Weighted Anderson clusters for a spin-(1, 3/2, ½, ½) Heisenberg strip with four sites, one triangle and one hexagon per cell

Each cell n ∈ ℤ has spins aₙ, bₙ, cₙ and dₙ of lengths 1, 3/2, ½ and ½ (ħ = 1), and

H = Σₙ [2 (aₙ·bₙ + bₙ·aₙ₊₁) + 0.5 (aₙ·dₙ + cₙ·aₙ₊₁) + bₙ·bₙ₊₁ + dₙ·cₙ₊₁].

Bound the ground-state energy per cell, e, by sharing each coupling among its copies in a finite cluster, equally and then optimally.

Gaps come from the printed, rounded bounds.

If the translates of K add up to H, then e is at least K's lowest level. All bounds are verified and rounded outwards. On the consecutive sites a₁, b₁, c₁, d₁, a₂, b₂, c₂ (written a₁…c₂), equal shares give

K = a₁·b₁ + a₂·b₂ + 2 b₁·a₂ + (1/2) (a₁·d₁ + c₁·a₂) + b₁·b₂ + d₁·c₂.

The lowest sectors of K begin at −8.537 for total spin ½ (35 multiplets), −8.7405 for 3/2 (54), −8.242 for 5/2 (52) and −6.919 for 7/2 (36). So e ≥ −8.741.

The lowest multiplet has ⟨a₁·b₁⟩ = −1.88 and ⟨a₂·b₂⟩ = 0.55. To first order, moving part of a positive coupling to a copy with a higher mean raises the level. Optimizing and rounding gives

K = 2 a₂·b₂ + 2 b₁·a₂ + 0.5 a₁·d₁ + 0.5 c₁·a₂ + b₁·b₂ + d₁·c₂.

The lowest sectors of K begin at −7.8002 for total spin ½, −7.8002 for 3/2, −7.8002 for 5/2 and −6.830 for 7/2. So e ≥ −7.801. This cluster's −7.796 in the table below uses the shares before rounding.

Matrix-product states of bond dimension χ give e ≤ −6.535 (χ = 2), −6.793 (χ = 4), −7.078 (χ = 8), −7.169 (χ = 16), −7.207 (χ = 32) and −7.214 (χ = 48). For 8 of the 11 clusters tried, picked by their results, the table has the lower bound with equal shares, that level's total spin, and the bound with optimized shares. A gap is the distance to −7.214 as a fraction of |e| ≈ 7.214.

cluster | spins | states | equal shares | total spin | gap | optimized | gap | time
b₁…d₂ | 7 | 768 | −7.830 | 2 | 8.5% | −7.830 | 8.5% | 0.02 s
a₁…c₂ | 7 | 1152 | −8.741 | 3/2 | 21% | −7.796 | 8.1% | 0.06 s
a₁…d₂ | 8 | 2304 | −8.763 | 1 | 21% | −7.765 | 7.6% | 0.09 s
b₁…a₃ | 8 | 2304 | −8.763 | 1 | 21% | −7.765 | 7.6% | 0.09 s
c₁…b₃ | 8 | 2304 | −8.852 | 1 | 23% | −8.050 | 12% | 0.07 s
d₁…c₃ | 8 | 2304 | −8.577 | 2 | 19% | −7.775 | 7.8% | 0.1 s
d₁…d₃ | 9 | 4608 | −8.604 | 3/2 | 19% | −7.701 | 6.8% | 0.2 s
d₁…a₄ | 10 | 13824 | −9.221 | ½ | 28% | −7.684 | 6.5% | 0.7 s

So −7.684 ≤ e ≤ −7.214. The lower bound comes from the row d₁…a₄, whose shares are listed below. On a₁…d₂ optimizing gains 0.998. With the rest kept equal, reweighting aₙ·bₙ alone recovers 99.9% of the unrounded gain; aₙ·dₙ alone, 3% (separate gains need not add up).

On d₁…a₄, the rounded shares below, listed from left to right, prove e ≥ −7.684. At the optimum, some state of the lowest level gives all copies of a term one mean. The means are uncertified.

term | copies' means at equal shares | new shares | common mean at the optimum | trial state
aₙ·bₙ | −2.23, −0.67 | 0.03, 1.97 | −1.400 | −1.458
bₙ·aₙ₊₁ | −0.67, −2.23 | 1.97, 0.03 | −1.401 | −1.457
aₙ·dₙ | −0.29, −0.85 | 0.13, 0.37 | −0.341 | −0.170
cₙ·aₙ₊₁ | −0.38, −0.29 | 0.45, 0.05 | −0.247 | −0.172
bₙ·bₙ₊₁ | −2.30 | 1 | −1.095 | −0.495
dₙ·cₙ₊₁ | −0.67, −0.68 | 0.51, 0.49 | −0.692 | −0.718

With coupling J on bₙ·bₙ₊₁ and dₙ·cₙ₊₁, the cluster a₁…c₂ has these rounded best shares. The upper bounds use χ ≤ 16.

J | equal-share bound | shares of aₙ·bₙ | e ≥ | e ≤
0.25 | −8.292 | 1/3, 5/3 | −8.087 | −7.559
0.5 | −8.073 | 0.25, 1.75 | −7.663 | −7.204
1.5 | −10.334 | 0.25, 1.75 | −9.319 | −7.909
2 | −12.162 | 0.25, 1.75 | −11.015 | −8.952